Searching for the best lower bound from a fixed number of operators: some out-of-plane π and unpaired electrons of Co(CO)₂

Co(CO)₂, bent to 120°. Bond lengths in Å: Co–C2, Co–C4 1.79; C2–O3, C4–O5 1.15. We keep 5 electrons in 5 localized ROHF/def2-SVP orbitals of the doublet, and freeze the other 50. Filled in the mean field: 1 = π(C2–O3), 2 = π(C4–O5). Half filled: 3 = σ*(C2–Co–C4). Empty: 4 = π*(C2–O3), 5 = π*(C4–O5).

Let a_p and b_p remove an up and a down electron from orbital p, and E_pq = a_p†a_q + b_p†b_q. Then H = Σ h_pq E_pq + ½ Σ (pq|rs) (E_pq E_rs − δ_qr E_ps) is defined by these rounded integrals, with h_pq = h_qp and (pq|rs) = (qp|rs) = (rs|pq). Any others are set to zero. That can drop small repulsion integrals. With that and the rounding, this H is only a model of the active space. Energies are in millihartree.
h11 = −1711, h22 = −1711, h33 = −983, h44 = −1210, h55 = −1210, h14 = 72, h25 = 72, h45 = −18
(11|11) = 643, (11|22) = 115, (11|33) = 200, (11|44) = 514, (11|55) = 132, (22|22) = 643, (22|33) = 200, (22|44) = 132, (22|55) = 514, (33|33) = 262, (33|44) = 233, (33|55) = 233, (44|44) = 554, (44|55) = 160, (55|55) = 554
(13|13) = 2, (14|14) = 136, (23|23) = 2, (25|25) = 136, (34|34) = 4, (35|35) = 4
(11|14) = −113, (11|15) = −5, (11|24) = 3, (11|25) = 11, (22|14) = 11, (22|15) = 3, (22|24) = −5, (22|25) = −113, (33|14) = 19, (33|25) = 19, (33|45) = −2, (44|14) = 22, (44|15) = −4, (44|24) = 3, (44|25) = 17, (44|45) = −2, (55|14) = 17, (55|15) = 3, (55|24) = −4, (55|25) = 22, (55|45) = −2
(14|25) = 3, (14|45) = −2, (25|45) = −2

E₀ is the lowest energy of this finite-basis H for 5 electrons with total spin 1/2. ⟨H⟩ is linear in the moments γ_pq = ⟨E_pq⟩ and Γ(pq|rs) = ⟨E_pq E_rs⟩ − δ_qr γ_ps, the spin-free one- and two-electron reduced density matrices (RDMs). As H is real, we can take the state to be real, with γ_pq = γ_qp and Γ(pq|rs) = Γ(rs|pq) = Γ(qp|sr). Minimizing ⟨H⟩ over all values of the moments that meet a chosen set of necessary conditions is a semidefinite program, and gives a lower bound (the variational 2-RDM method, or bootstrap).

Our operators are the excitations E_pq, the triplet excitations M_pq = √6 b_p†a_q, the singlet pairs S_pq = b_q a_p + b_p a_q, the triplet pairs T_pq = √6 a_q a_p, the hole pairs S† and T†, and c_p = √2 a_p and c†. The square roots only clear fractions. Averaging a state over all directions of its spin leaves γ and Γ unchanged, so we always do so, for trial states too. Then γ and Γ determine the averages of our operators' products. Normal ordering gives
⟨E_pq†E_rs⟩ = δ_pr γ_qs + Γ(qp|rs)

The N-representability conditions that we impose are:
- Sum rules, two for the number of electrons and one for the total spin: Σ γ_pp = 5, Σ_r Γ(pq|rr) = 4γ_pq and Σ Γ(pq|qp) = −4.
- Box bounds: 0 ≤ γ_pp ≤ 2, 0 ≤ Γ(pp|qq) ≤ 4, and any other γ is within ±1 and Γ within ±2.
- ⟨A†A⟩ ≥ 0 for each single operator A above.
- The square O†O has ⟨O†O⟩ ≥ 0 for every real combination O of the operators in a chosen basis, so that their moment matrix ⟨A†B⟩ is positive semidefinite. It has a block for each type of operator, and the constant 1 counts as type E. Complete blocks give the P (S, T), Q (S†, T†) and G (E, M) conditions.

This H is small enough to diagonalize, so we do that first. To make a trial state, we take the main kets of the exact lowest state, and optimize and round their amplitudes. This trial state, which we don't normalize, gives an upper bound. In its kets, pq creates the singlet pair a_p†b_q† + a_q†b_p†, pp creates a_p†b_p†, and a lone p creates a_p†.
ψ = 100|11 22 3⟩ − 14|11 55 3⟩ − 14|22 44 3⟩ + 3|11 25 3⟩ + 3|14 22 3⟩ + 2|44 55 3⟩
Its energy is U ≈ −5321.727, and its correlation energy, counted from its first ket, is 37. The orbitals hold 1.96, 1.96, 1.00, 0.04 and 0.04 electrons. By the gap we mean U minus the lower bound, and by a gain or loss a rise or fall of the lower bound. We also solve with complete blocks beforehand, and use that bound and E₀ to judge our progress and decide when to stop.

We start with the operators that act on a single orbital:
Complete blocks: c, c†
Block E: 1, E11, E22, E33, E44, E55
Block M: M11, M22, M33, M44, M55
Block S: S11, S22, S33, S44, S55
Block S†: S11†, S22†, S33†, S44†, S55†
The bound is then −6903.

We may add 10 operators, and want the smallest gap. We first choose them greedily. At each step we look for single operators or small groups that would rule out the current minimizer, and shortlist them, mainly by cheap estimates that use ψ. We try each candidate by solving again, and keep the one that raises the bound most per operator. Those that we show or work through are picked afterwards: the winner, and a sample that favours large gains and violations. Choices are made before rounding, and ties or very near ties are broken arbitrarily. Gains, losses and computed bounds follow from the rounded gaps, so a very small gain or loss shows as zero. Moments, matrix entries, weights and other diagnostics are each rounded from unrounded values, so they can disagree in the last digits, or show as zero when small. Numbers are computed in floating point unless they are called proved. Proved bounds are rounded outwards, and the windows between them come from the printed numbers, as do percentages. By the minimizer we mean the optimal moments, taken near their analytic centre if they aren't unique.

The dual solution is a certificate: it writes ⟨H⟩ as the bound plus nonnegative terms, such as weighted squares. A term's slack is its value in ψ, so the slacks add up to the gap and show where the bound, or ψ, falls short. In a tight certificate, an operator's square can therefore have a large weight only if the operator nearly annihilates ψ. A certificate's split into squares isn't unique, so squares that we quote in different places can come from different splits. In tables, O combines the new operators, and perhaps some already in the basis, so that its square has a negative average at the minimizer.

Step 1. The gap is 1581. We try 42 candidates, and show 10.
Terms with most slack, taking at most one from each block: 248(2 − Γ(11|14)) has 482; 248(2 − Γ(22|25)) has 482.
The off-diagonal moments that lower the minimizer's energy most, relative to ψ, are Γ(11|14) = 2 (0.06 in ψ; coefficient −226 in ⟨H⟩, counting every term with this moment), Γ(22|25) = 2 (0.06 in ψ; coefficient −226 in ⟨H⟩) and γ14 = −0.58 (0.05 in ψ; coefficient 144 in ⟨H⟩).
add | O | ⟨O†O⟩ | in ψ | gain
E14 | E14 + 0.7 E44 + 0.7 E55 | −5.0 | 0.11 | 656
E25 | E25 + 0.7 E44 + 0.7 E55 | −5.0 | 0.11 | 656
M14 | M11 + M14 | −15 | 0.1 | 654
M15 | M11 + M15 | −12 | <0.1 | 44
M24 | M22 + M24 | −12 | <0.1 | 44
S14 | S14 + S44 | −7.6 | 0.05 | 455
S14, S45 | S14 + 0.9 S44 − 0.9 S45 | −19 | <0.1 | 480
S25 | S25 + S55 | −7.6 | 0.05 | 455
S14† | S11† − S14† | −10 | <0.1 | 652
S25† | S22† − S25† | −10 | <0.1 | 652
We keep E14, which moves an electron from π*(C2–O3) to π(C2–O3). Since E14 puts an electron into the nearly full π(C2–O3), it nearly annihilates ψ, and its square averages to only 0.042 there. The new certificate has E14 in the square of E14 − 0.69 E11 − 0.04 E22 + 1.47 + …, with weight 191.

Step 2. The gap is 925. We try 41 candidates, and show 9.
Off the diagonal, the energy is lowered most by Γ(22|25) = 2 (0.06 in ψ; coefficient −226 in ⟨H⟩), γ25 = −0.57 (0.05 in ψ; coefficient 144 in ⟨H⟩), Γ(25|55) = −2 (−0.01 in ψ; coefficient 44 in ⟨H⟩) and Γ(25|33) = −2 (0.05 in ψ; coefficient 38 in ⟨H⟩).
The minimizer has Γ(14|52) = −2 (0.00 in ψ; coefficient 6 in ⟨H⟩), Γ(25|44) = −2 (0.00 in ψ; coefficient 34 in ⟨H⟩), γ44 = 0.29, γ55 = 0.19, Γ(14|41) = 0.00, Γ(14|44) = −0.41, Γ(25|52) = −0.01 and Γ(44|44) = 0.29. For O = E25 + 0.8 E14 + 0.7 E44,
⟨O†O⟩ = [γ55 + Γ(25|52)] + 0.64[γ44 + Γ(14|41)] + 0.49[γ44 + Γ(44|44)] + 1.6Γ(14|52) + 1.4Γ(25|44) + 1.12Γ(14|44) = 0.18 + 0.19 + 0.28 − 3.20 − 2.80 − 0.46 = −5.81, against 0.10 in ψ.
Adding E25 would constrain Γ(22|25), Γ(25|55), Γ(25|33), Γ(25|44) and Γ(14|52), whose box-bound terms have slack 482 + 44 + 33 + 24 + 12 = 595. It gains 653.
Other candidates:
add | O | ⟨O†O⟩ | in ψ | gain
E42 | E42 − 0.9 E55 + 0.8 E44 | −4.7 | 2.0 | 59
M14 | M11 + 0.7 M14 | −1.3 | 0.03 | 36
M15 | M11 + M15 | −12 | <0.1 | 44
M24 | M22 + M24 | −12 | <0.1 | 45
M25 | M22 + M25 | −15 | 0.1 | 651
M51 | M51 + 0.9 M11 + 0.9 M44 | −17 | 5.8 | 43
S25 | S25 + S55 | −7.6 | 0.05 | 443
S24† | S22† − S24† | −7.6 | 0.12 | 38
We keep E25, which moves an electron from π*(C4–O5) to π(C4–O5). Since E25 puts an electron into the nearly full π(C4–O5), it nearly annihilates ψ, and its square averages to only 0.042 there. The new certificate has E25 in the square of E25 − 0.67 E22 + 0.015 E14 + 1.43 + …, with weight 196, and its cross terms with E25 supply all of the coefficient 6 of Γ(14|52) in ⟨H⟩.

Steps 3 to 10, showing only what we keep:
step | gap | add | O | ⟨O†O⟩ | in ψ | gain
3 | 271.9 | E42 | E42 + E44 − 0.9 E55 | −6.5 | 2.1 | 58.4
4 | 213.5 | E15 | E15 + 0.8 E55 − 0.7 E44 | −5.6 | 0.09 | 58.4
5 | 155.1 | E41 | E25 + 0.7 E41 | −1.6 | 1.0 | 57.8
6 | 97.3 | E54 | E14 − E54 | −3.9 | 0.08 | 40.7
7 | 56.6 | E52 | E54 − 0.7 E52 | −2.2 | 1.0 | 43.1
8 | 13.47 | S14† | S14† − 0.7 S11† | −0.056 | 0.018 | 4.10
9 | 9.37 | S25† | S25† − 0.6 S22† | −0.044 | 0.012 | 3.30
10 | 6.07 | E24 | E24 − 0.7 E22 + 0.5 E11 | −1.0 | 0.21 | 2.94

With 10 operators added, the bound is −5324.86 and the gap is 3.13.

Later choices can make earlier ones redundant, so we next try swaps. We take out each of the added operators in turn, try up to 20 likely others in its place, and list the best of them. For up to seven rounds we make the best swap, unless it gains very little. After the first round, a table may show only the best swap and a random sample of the others.

Swap 1. The gap is 3.13.
take out | gap without it | put in | gap then
E14 | 21.82 | E45 | 13.02
E15 | 63.1 | E51 | 7.18
E24 | 6.07 | M42 | 3.89
E25 | 21.83 | E45 | 13.08
E41 | 12.25 | E45 | 2.192
E42 | 3.33 | E45 | 0.832
E52 | 12.16 | E45 | 2.273
E54 | 50.3 | E45 | 3.31
S14† | 6.86 | S14 | 3.34
S25† | 6.59 | S25 | 3.24
Without E42, the minimizer has Γ(25|54) = 0.27 (0.00 in ψ; coefficient −4 in ⟨H⟩), γ55 = 0.04, Γ(25|52) = 0.00 and Γ(45|54) = −0.01. For O = E25 − E45,
⟨O†O⟩ = [γ55 + Γ(25|52)] + [γ55 + Γ(45|54)] − 2Γ(25|54) = 0.04 + 0.03 − 0.54 = −0.47, against 0.081 in ψ.
We swap E42 for E45.

Swap 2. The gap is 0.832.
take out | gap without it | put in | gap then
E14 | 13.49 | M14 | 12.40
E15 | 60.7 | E51 | 4.96
E24 | 60.7 | E42 | 4.96
E25 | 13.49 | M25 | 12.40
E41 | 2.413 | E42 | 2.192
E45 | 3.33 | M54 | 2.428
E52 | 2.413 | E51 | 2.192
E54 | 3.33 | M45 | 2.428
S14† | 4.14 | S14 | 0.906
S25† | 4.14 | S25 | 0.906
These swaps would gain very little, if anything, so we stop.

A greedy search favours the blocks that it has already opened. So for each block that lacks more than 5 operators at the start, we also try filling it first, and using the others only once it stops gaining. In both stages we undo any last steps that gain little per operator. These are the operators picked, with the gap after each:
Block E first: E14 → 925; E25 → 271.9; E42 → 213.5; E15 → 155.1; E41 → 97.3; E54 → 56.6; E52 → 13.47; E24 → 10.38; E45 → 7.16; E51 → 6.87.
Block M first: M14 → 927; M25 → 273.6; M15 → 224.8; M24 → 176.9; M12 → 135.9; M45 → 92.7; M21 → 48.8; M54 → 20.83; M42 → 15.16; M52 → 7.77.
Block S first: S14 → 1126; S25 → 702; S45 → 658; S15 → 624; S24 → 590; E14 and E25 → 87.2; E15 → 64.1; E24 → 35.3; E41 → 12.58.
Block S† first: S14† → 929; S25† → 276.8; S15† → 238.0; S24† → 199.3; S45† → 165.5; S12† → 157.5; E14 and E25 → 73.6; E15 → 45.5; E42 → 16.42.
Block T first: we find no operator or small group in it that is worth adding.
Block T† first: we find no operator or small group in it that is worth adding.
We also try a beam search, with a tighter shortlist. It extends each basis by only its most promising candidates, and keeps the best four such bases of each size, counting those with equal gaps as one. It picks these, with the gap after each: E14 → 925; M25 → 273.8; E24 → 214.1; E15 → 154.7; E25 → 105.7; E41 → 55.9; E54 → 15.98; E45 → 5.75; S14† → 2.541; E52 → 1.019.

We can also work downwards, by completing blocks and then repeatedly dropping the new operators that the certificate needs least, until few enough are left:
blocks completed | new operators | gap with them all | left after pruning | gap
all | 80 | 0.238 | E25, E41, E42, E51, E52, E54, M54, S14†, S25†, S45† | 23.21
We also try completing block E or block M, but even that doesn't beat the greedy choice, so we don't prune them.

The best choice that we kept is E14, E15, E24, E25, E41, E45, E52, E54, S14† and S25†, with a gap of 0.832 against the greedy 3.13. It has 9 operators in common with the greedy choice.

Completing every block, which gives all of P, Q and G, would leave a gap of 0.238. Adding the T1 and T2 conditions as well, ⟨O†O + OO†⟩ ≥ 0 for every cubic O, would leave 0.156.

The sum-of-squares certificate for the conditions that we chose, rounded to rational numbers and verified in exact arithmetic, proves E₀ ≥ −5322.559. These are some of its main squares:
weight | operator | slack
236 | E14 + 0.14 E41 + 0.07 E44 − 0.03 E22 + … | 0.04
236 | E25 + 0.14 E52 + 0.07 E55 − 0.03 E11 + … | 0.03
96 | S22† − 0.69 S25† + 0.12 S55† + … | 0.02
96 | S11† − 0.69 S14† + 0.12 S44† + … | 0.02
77 | E44 − E55 + 0.96 E11 − 0.96 E22 + … | 0.12
49 | S44 + 0.14 S11 + … | 0.01
To see why E14 and E41 go together, note that E14|22 44 3⟩ = E41|11 22 3⟩. These kets have amplitudes −14 and 100 in ψ, so they cancel in E14 + 0.14 E41. Its square averages to 0.0036 in ψ, against 0.042 for E14 alone.
Note that E25|11 55 3⟩ = E52|11 22 3⟩. These kets have amplitudes −14 and 100 in ψ, so they cancel in E25 + 0.14 E52. Its square averages to 0.0036 in ψ, against 0.042 for E25 alone.
Note that S22†|11 55 3⟩ = S55†|11 22 3⟩. These kets have amplitudes −14 and 100 in ψ, so they cancel in S22† + 0.14 S55†. Its square averages to 0.00014 in ψ, against 0.077 for S22† alone.

With the trial state, we have proved −5322.559 ≤ E₀ ≤ −5321.726, a window of 0.833, or 2.3% of ψ's correlation energy. Our earlier diagonalization gave E₀ ≈ −5321.883, so the lower bound is off by 0.676 and the upper by 0.157.